Weighted clusters for the spin-1/2 Heisenberg model on the frustrated bilayer Lieb lattice, J = (1, 1, 1, 1)

Spins 1/2 sit on the infinite frustrated bilayer Lieb lattice. Its 2D cell has six sites (A1, A2, B1 to B4), and B1(0,−1) is B1 shifted by (0,−1) cells. Each cell's 19 bonds form four symmetry classes:
class 1, J₁ = 1: A1–B1, A1–B1(0,−1), A1–B4, A1–B4(−1,0), A2–B2, A2–B2(0,−1), A2–B3, A2–B3(−1,0) (in a layer, making separate nets)
class 2, J₂ = 1: A1–A2 (rungs, making dimers)
class 3, J₃ = 1: B1–B2, B3–B4 (rungs, making dimers)
class 4, J₄ = 1: A1–B2, A1–B2(0,−1), A1–B3, A1–B3(−1,0), A2–B1, A2–B1(0,−1), A2–B4, A2–B4(−1,0) (diagonals between the layers, making separate nets)
H = Σ J Sᵢ·Sⱼ counts each bond once, with ħ = 1. Bound the ground-state energy per site, e.

Bounds are rounded outwards (lower ones down, upper ones up), and a tiny safety margin can shift even round values. Gaps and percentages come from the printed numbers.

Let c₁, c₂, c₃, c₄ be the means of ⟨S·S⟩ over each class. Then e = (4/3)c₁ + (1/6)c₂ + (1/3)c₃ + (4/3)c₄. Adding angular momenta shows 4c₁ + 4c₄ ≥ −5/2 on an eight-arm star, c₁ + c₂ + c₄ ≥ −3/4 on a triangle (A1, A2, B2) and c₁ + c₃ + c₄ ≥ −3/4 on a triangle (A1, B1, B2). Multiplying by 5/24, 1/6 and 1/3 and summing gives e ≥ −0.8959.

Any state bounds e from above. These repeat a unit along the given cell vectors, perhaps with commuting or disjoint gates on top, so that interval arithmetic can evaluate them on the infinite lattice.
optimized unit | repeated by | e ≤
six unentangled spins | (1,0) (0,1) | −0.5416
six spins with 19 commuting gates exp(−iθSᶻSᶻ), one a bond, in local axes | (1,0) (0,1) | −0.6616
one 12-site cluster | (1,1) (1,−1) | −0.6264
one 12-site cluster joined by two 4-site gates | (1,1) (1,−1) | −0.6613

For Anderson's cluster bound, spread one cell's total couplings, 8 for c₁, 1 for c₂, 2 for c₃ and 8 for c₄, over the matching terms in a cluster, to make an operator W. Averaged over its symmetry copies, ⟨W⟩ = 6e in the ground state, so e ≥ λ/6 for its lowest eigenvalue λ. The weights can be tuned, and other terms added with weights that cancel over equivalent places, since neither changes that average. These are six of 48 clusters tried with tuned weights, each the best trade-off of bound and simplicity in its size range, except IV, picked as a weaker contrast:
I, a class-3 bond with its four neighbours: B1, B2, A1, A2, A1(0,1), A2(0,1)
II, a triangle with five of its nine neighbours: A1, A2, B2, B1(0,−1), B3, B3(−1,0), B4, B4(−1,0)
III, a class-2 bond with its eight neighbours: A1, A2, B1, B2, B3, B4, B1(0,−1), B2(0,−1), B3(−1,0), B4(−1,0)
IV, a class-3 bond with its four neighbours and four further sites: B1, B2, A1, A2, A1(0,1), A2(0,1), B1(0,1), B1(0,−1), B2(0,1), B2(0,−1)
V, a triangle with eight of its nine neighbours and one further site: A1, B1, B2, A2, B1(0,−1), B2(0,−1), A1(0,1), B4, B4(−1,0), B3, B3(−1,0), A2(0,−1)
VI, a tetrahedron with its eight neighbours and four further sites: A1, A2, B1, B2, A1(0,1), A2(0,1), B1(0,−1), B2(0,−1), B3, B4, B3(−1,0), B4(−1,0), A1(1,0), A1(−1,0), A2(1,0), A2(−1,0)

The table has certified lower bounds on e, with the number of free weights in brackets. The gap is from a row's best bound to the best trial state's energy, relative to that energy's magnitude, 0.6616.
cluster | sites | bonds by class | equal weights | tuned weights | added pair terms | added four-site terms | gap | seconds
I | 6 | 4+2+1+4 | −0.8751 | none free | none free | none free | 32% | <0.1
II | 8 | 6+1+2+6 | −0.7639 | −0.7639 (2) | −0.7639 (3) | −0.7639 (13) | 15% | 0.2
III | 10 | 8+1+4+8 | −0.7084 | none free | none free | none free | 7.1% | 0.1
IV | 10 | 8+2+3+8 | −0.8468 | −0.8328 (3) | none free | −0.8326 (13) | 26% | 0.2
V | 12 | 10+1+4+10 | −0.7654 | −0.7084 (7) | −0.7084 (12) | −0.7084 (140) | 7.1% | 0.8
VI | 16 | 14+4+4+14 | −0.8103 | −0.7084 (12) | −0.7084 (24) | not run | 7.1% | 16
The 8 sites of II beat the 10 of IV by 0.0687.

Number the sites of III from 1 to 10. Equal weights put 1 for c₁ on 1–3, 1–6, 1–7, 1–10, 2–4, 2–5, 2–8, 2–9; 1 for c₂ on 1–2; 0.5 for c₃ on 3–4, 5–6, 7–8, 9–10; 1 for c₄ on 1–4, 1–5, 1–8, 1–9, 2–3, 2–6, 2–7, 2–10. For total Sᶻ = 1, 2, 3, 4, 5, W's lowest levels are −4.2500, −4.2500, −4.2500, −0.2500, 4.7500, and no other sector goes below the least of them. Interval Cholesky factorization proves W ≥ −4.2501, so e ≥ −0.7084.

So −0.7084 ≤ e ≤ −0.6616, which is 0.1200 to 0.1668 below the unentangled state's −0.5416. Diagonalizing 18 sites with periods (1,1) (1,−2) gives an uncertified −0.6943.
uncertified mean | optimum of cluster III | best trial state | difference × coefficient in e
c₁ | −0.3125 | −0.2950 | 0.0233
c₂ | 0.2500 | 0.2500 | 0.0000
c₃ | 0.2500 | 0.2500 | 0.0000
c₄ | −0.3125 | −0.2950 | 0.0233
The last column adds up to 0.0466, which differs from cluster III's gap of 0.0468 owing to rounding.

Reusing cluster III, without added terms, at other values of J₂ gives these bounds, beside its uncertified means:
J₂ | e ≥ | c₁ | c₂ | c₃ | c₄
0.25 | −0.7396 | −0.31 | 0.25 | 0.25 | −0.31
0.5 | −0.7292 | −0.31 | 0.25 | 0.25 | −0.31
0.75 | −0.7188 | −0.31 | 0.25 | 0.25 | −0.31
1.25 | −0.6980 | −0.31 | 0.25 | 0.25 | −0.31
1.5 | −0.6876 | −0.31 | 0.25 | 0.25 | −0.31
2 | −0.6667 | −0.31 | 0.25 | 0.25 | −0.31
Used as a trial state at another J₂, the original ground state has energy e + ((1/6)c₂)(J₂ − 1), which can't be below that row's bound. Since e ≤ −0.6616, J₂ = 2 gives c₂ ≥ (−0.6667 + 0.6616)/(1/6) ≥ −0.031.